Bounds on the pair-binding energy of a 2×4 ladder in the attractive Hubbard model

The eight sites have one orbital each, and the 10 bonds are 1–2–3–4, 5–6–7–8, 1–5, 2–6, 3–7 and 4–8. The Hamiltonian is H = −t Σ hᵢⱼ + U Σ nᵢ↑nᵢ↓, where hᵢⱼ = Σσ (c†ᵢσ cⱼσ + h.c.) hops along a bond. Here t = 1 and U = −8, so energies are in units of t.

E(N) is the lowest energy of this finite lattice model with N electrons and any spin. We bound Δ = E(8) + E(6) − 2E(7).

Bounds are rounded outwards (lower ones down, upper ones up). Differences and percentages come from the printed numbers.

The one-electron levels are ±2.618, ±1.618, ±0.618 and ±0.382, so seven free electrons leave an open shell, with one in the orbital at −0.382. Site by site, the frontier orbital is (0.43, −0.26, −0.26, 0.43, 0.43, −0.26, −0.26, 0.43) at −0.382.

energy | N = 6 | N = 7 | N = 8 | second difference
free electrons | −9.708 | −10.090 | −10.472 | 0.000
least interaction energy | −24 | −24 | −32 | −8
best determinant found (upper bounds) | −25.943 | −27.393 | −34.396 | −5.553
Lanczos vector (upper bounds) | −26.774 | −28.406 | −35.025 | −4.987

The Lanczos vectors have spins 0, 1/2 and 0. To prove Δ < 0, a lower bound on E(7) must exceed the mean of its neighbours' upper bounds, −30.8995. For each N we minimize ⟨H⟩ over moments for which ⟨A†B⟩ is a positive semidefinite matrix and ⟨A†(Σnᵢ − N)⟩ = 0, averaging over the four permutations of the sites that preserve H, and verify the dual solution in interval arithmetic. For N = 7 every multiplet has a member with total Sᶻ = ½, so that is fixed too. At odd N, operators that lead to an impossible sector are set to annihilate the state. Rung 0 draws A and B from 1, cᵢσ, nᵢ, nᵢ↑nᵢ↓, cᵢ↑cᵢ↓ and the spins Sᵢ, and each later rung adds a family, all together with adjoints, spin-rotated images and i ↔ j.

rung | added | most moments | seconds | E(6) ≥ | E(7) ≥ | E(8) ≥ | Δ ≥ | Δ ≤
0 | – | 118 | 0.1 | −33.709 | −34.091 | −42.473 | −19.370 | 6.383
1 | nᵢ↓cᵢ↑ on the 8 sites | 166 | 0.2 | −27.587 | −30.202 | −35.994 | −6.769 | −1.395
2 | c†ⱼ↓cᵢ↑cᵢ↓ on the 10 bonds | 372 | 0.3 | −27.490 | −29.912 | −35.866 | −6.544 | −1.975
3 | nᵢcⱼ↑ on the 10 bonds | 700 | 0.8 | −27.045 | −29.274 | −35.273 | −5.506 | −3.251
4 | c†ᵢσ cⱼσ′ and cᵢσ cⱼσ′ on the 10 bonds | 986 | 1.6 | −27.041 | −29.266 | −35.272 | −5.501 | −3.267
5 | c†ₖ↓cᵢ↑cᵢ↓ on the 10 pairs i, k two bonds apart | 1377 | 2.6 | −26.937 | −29.157 | −35.200 | −5.325 | −3.485
6 | nᵢcₖ↑ on the 10 pairs i, k two bonds apart | 1738 | 5.2 | −26.905 | −29.053 | −35.171 | −5.264 | −3.693
7 | Sᶻᵢcⱼ↑ + S⁻ᵢcⱼ↓ on the 10 bonds | 2377 | 9.4 | −26.896 | −28.984 | −35.160 | −5.244 | −3.831

Rung 1 is the first to prove Δ < 0, so no chemical potential makes N = 7 the ground state. Moving one electron between two separate copies that hold 7 each lowers their total energy by 3.831 to 5.244. Rung 3 shows that the determinants' −5.553 is too low. The last brackets on the three energies are 0.122, 0.578 and 0.135 wide, which makes that on Δ 1.413 wide, or 28% of the trial states' |Δ|.

Rung 7 gives these bounds when it is told less about the sector. With only the mean number fixed, it admits an equal mixture of 6 and 8 electrons, so no list of operators could prove Δ < 0.

rung 7 with | E(6) ≥ | E(7) ≥ | E(8) ≥ | Δ ≥ | Δ ≤
no condition on Sᶻ | −26.896 | −31.080 | −35.160 | −5.244 | 0.361
only ⟨Σnᵢ⟩ = N | −26.897 | −31.081 | −35.161 | −5.246 | 0.363

These are some of the last rung's uncertified moments, with the symmetry-averaged trial states' in brackets.

moment | N = 6 | N = 7 | N = 8
⟨n₁⟩ | 0.711 (0.726) | 0.836 (0.791) | 1.000 (1.000)
⟨n₂⟩ | 0.789 (0.774) | 0.914 (0.959) | 1.000 (1.000)
Σ⟨nᵢ↑nᵢ↓⟩ | 2.690 (2.703) | 2.780 (2.761) | 3.672 (3.691)

Around other electron numbers, rung 7 gives:

N | E(N) ≥ | E(N) ≤ | Δ ≥ | trial Δ | Δ ≤
3 | −11.708 | −11.626 | – | – | –
4 | −18.298 | −18.255 | 4.272 | 4.792 | 4.878
5 | −20.530 | −20.092 | −5.010 | −4.845 | −3.969
6 | −26.896 | −26.774 | 4.034 | 5.050 | 5.294
7 | −28.984 | −28.406 | −5.244 | −4.987 | −3.831
8 | −35.160 | −35.025 | 4.082 | 5.238 | 5.508
9 | −36.984 | −36.406 | −5.244 | −4.987 | −3.831
10 | −42.896 | −42.774 | 4.034 | 5.050 | 5.294
11 | −44.530 | −44.092 | – | – | –